The saturation field of the extended Hubbard model of poly(peri-naphthalene)

An infinite chain of C10H4 units is modelled by one π orbital on each of the sites A, B, C, D, E, F, G, L, M, O (carbon). Each cell's bonds, with the far end's cell offset in brackets, are of five types:
  α: A–B, C–D, G–L, M–O, with t = 2.4
  β: A–F, D–E, E–G, F–O, with t = 2.4
  γ: B–C, L–M, with t = 2.4
  δ: E–F, with t = 2.4
  ζ: D–A(1), G–O(1), with t = 2.2
Coordination numbers are 3 for A, D, E, F, G and O, and 2 for B, C, L and M.

  H = Σ_bonds [−t T_ij + V q_i q_j] + Σ_sites (U/2) q_i²,

with T_ij = Σ_σ (c†_iσ c_jσ + h.c.) and q_i = n_i − 1. Here V = 1.5 and U = 6. Energies are in eV. There is n = 1 electron per site. A field adds −ω times the total Sᶻ. What is the least ω = ω_c at which the state with all spins up is a ground state?

Bounds are rounded outwards (lower ones down, upper ones up), and Lanczos's values of Δ up; a tiny safety margin can shift even round values. Percentages come from the printed bounds.

A lower bound on ω_c. The polarized state cannot hop, and is an eigenstate of H with energy 0 per site. If one flipped spin changes H by Δ, a dilute gas of them wins for ω < −Δ. Apply 2 S⁻_A − S⁻_B + S⁻_C − 2 S⁻_D + 3 S⁻_E − 3 S⁻_F − 2 S⁻_G + S⁻_L − S⁻_M + 2 S⁻_O, summed over the cells R with phase exp(ikR) at k = 0. Lanczos's recursion from this state has the diagonal elements 0, 4.5, ≈5.9846, ≈5.9752, ≈6.0305 and squared couplings 62.72, ≈41.226, ≈58.803, ≈32.640. Numbers marked ≈ are rounded from exact fractions, which the later steps use. Two vectors give Δ = 2.25 − √(5.0625 + 62.72) ≤ −5.9830, and further ones −7.2566, −7.8279 and −7.9830.
A larger basis has every configuration, up to translation, that H reaches in a few steps from a flip within one site. With 138 of them, the lowest Δ is about −7.841 at k = 0, −7.820 at π/6, −7.760 at π/3, −7.660 at π/2, −7.523 at 2π/3, −7.356 at 5π/6 and −7.221 at π. At k = 0 the proved bounds are:
steps | configurations | ω_c is at least
1 | 36 | 5.9928
2 | 80 | 7.2704
3 | 138 | 7.8404
4 | 202 | 7.9967
6 | 320 | 8.0782
9 | 476 | 8.0885
12 | 626 | 8.0891
The flip can also fall apart. A hole at k = 0 changes H by at most −3.4581, and a distant down electron at k = 0 by at most −3.4581, so ω_c ≥ 6.9162, which is no better.

An upper bound. Spread the terms of one cell of H − ωSᶻ over equivalent places in a cluster operator h, or in several (I, II, …). The whole is then a positive sum of symmetric copies of these, so if all spins up is lowest in each, it is an exact ground state. The table has the least ω for which this was proved, with each type of term's total shared equally and with the shares optimized. In equal sharing, each of several clusters counts once for every symmetric copy that it has per cell. The equivalent sites are A ~ D ~ G ~ O, B ~ C ~ L ~ M and E ~ F. Sites are named by position, so B1 is site B of cell 1.
row | sites | bonds | equal weights | optimized | excess over 8.0891 | seconds
(a) | A0 B0 F0; A0 B0 C0; A0 E0 F0; D0 E0 A1 | 1α 1β; 1α 1γ; 1β 1δ; 1β 1ζ | 13.037 | 10.148 | 25% | 1
(b) | A0 B0 C0; A0 E0 F0; C0 D0 A1 | 1α 1γ; 1β 1δ; 1α 1ζ | 19.591 | 10.407 | 29% | 0.5
(c) | A0 B0 C0 F0; D0 E0 F0 A1 | 1α 1β 1γ; 1β 1δ 1ζ | 13.871 | 9.645 | 19% | 0.7
(d) | C0 D0 E0 A1; A0 B0 C0 D0; A0 E0 F0 O0 | 1α 1β 1ζ; 2α 1γ; 2β 1δ | 14.362 | 9.610 | 19% | 0.9
(e) | A0 B0 C0 E0 F0; C0 D0 E0 G0 A1 | 1α 1β 1γ 1δ; 1α 2β 1ζ | 12.492 | 9.591 | 19% | 1
(f) | B0 C0 D0 E0 A1; A0 B0 E0 F0 O0 | 1α 1β 1γ 1ζ; 1α 2β 1δ | 12.459 | 9.453 | 17% | 2
(g) | B0 C0 D0 E0 F0 A1 | 1α 1β 1γ 1δ 1ζ | 15.810 | 9.289 | 15% | 1
(h) | A0 B0 C0 D0 E0 F0 A1 | 2α 2β 1γ 1δ 1ζ | 10.388 | 9.126 | 13% | 5
(i) | B0 C0 D0 E0 F0 G0 A1 | 1α 2β 1γ 1δ 1ζ | 14.553 | 8.998 | 11% | 5

Row (g), with sites numbered from 1 as listed, has bonds α 23, β 34, γ 12, δ 45, ζ 36. At ω = 9.29, take
  h = −9.6 T_23 − 9.6 T_34 − 4.8 T_12 − 2.4 T_45 − 4.4 T_36 + 11.045 q_3² + 0.955 q_6² + 0.688 q_1² + 11.312 q_2² + 6.325 q_4² − 0.325 q_5² + 6 q_2 q_3 + 6 q_3 q_4 + 3 q_1 q_2 + 1.5 q_4 q_5 + 3 q_3 q_6 − 31.19 Sᶻ_3 − 5.97 Sᶻ_6 − 6.307 Sᶻ_1 − 30.853 Sᶻ_2 − 15.363 Sᶻ_4 − 3.217 Sᶻ_5.
All spins up has −46.45. With Sᶻ lower by ½, 1, 3/2, … the lowest levels exceed that by about 0.53, 0.002, 1.40, 2.91, 5.39, 7.14, 12.76, 16.41, 34.13, 43.43, 74.48, 92.90. So ω_c ≤ 9.29. The table's 9.289 has a separate certificate, not shown, with less rounded coefficients.

Row (i) is best, and equal weights reach only 10.388. Result: 8.0891 ≤ ω_c ≤ 8.998 eV. So no larger complex can lie more than 0.9089 per flip below the best of the trial states. The upper bound comes from row (i), by a separate certificate that is not shown.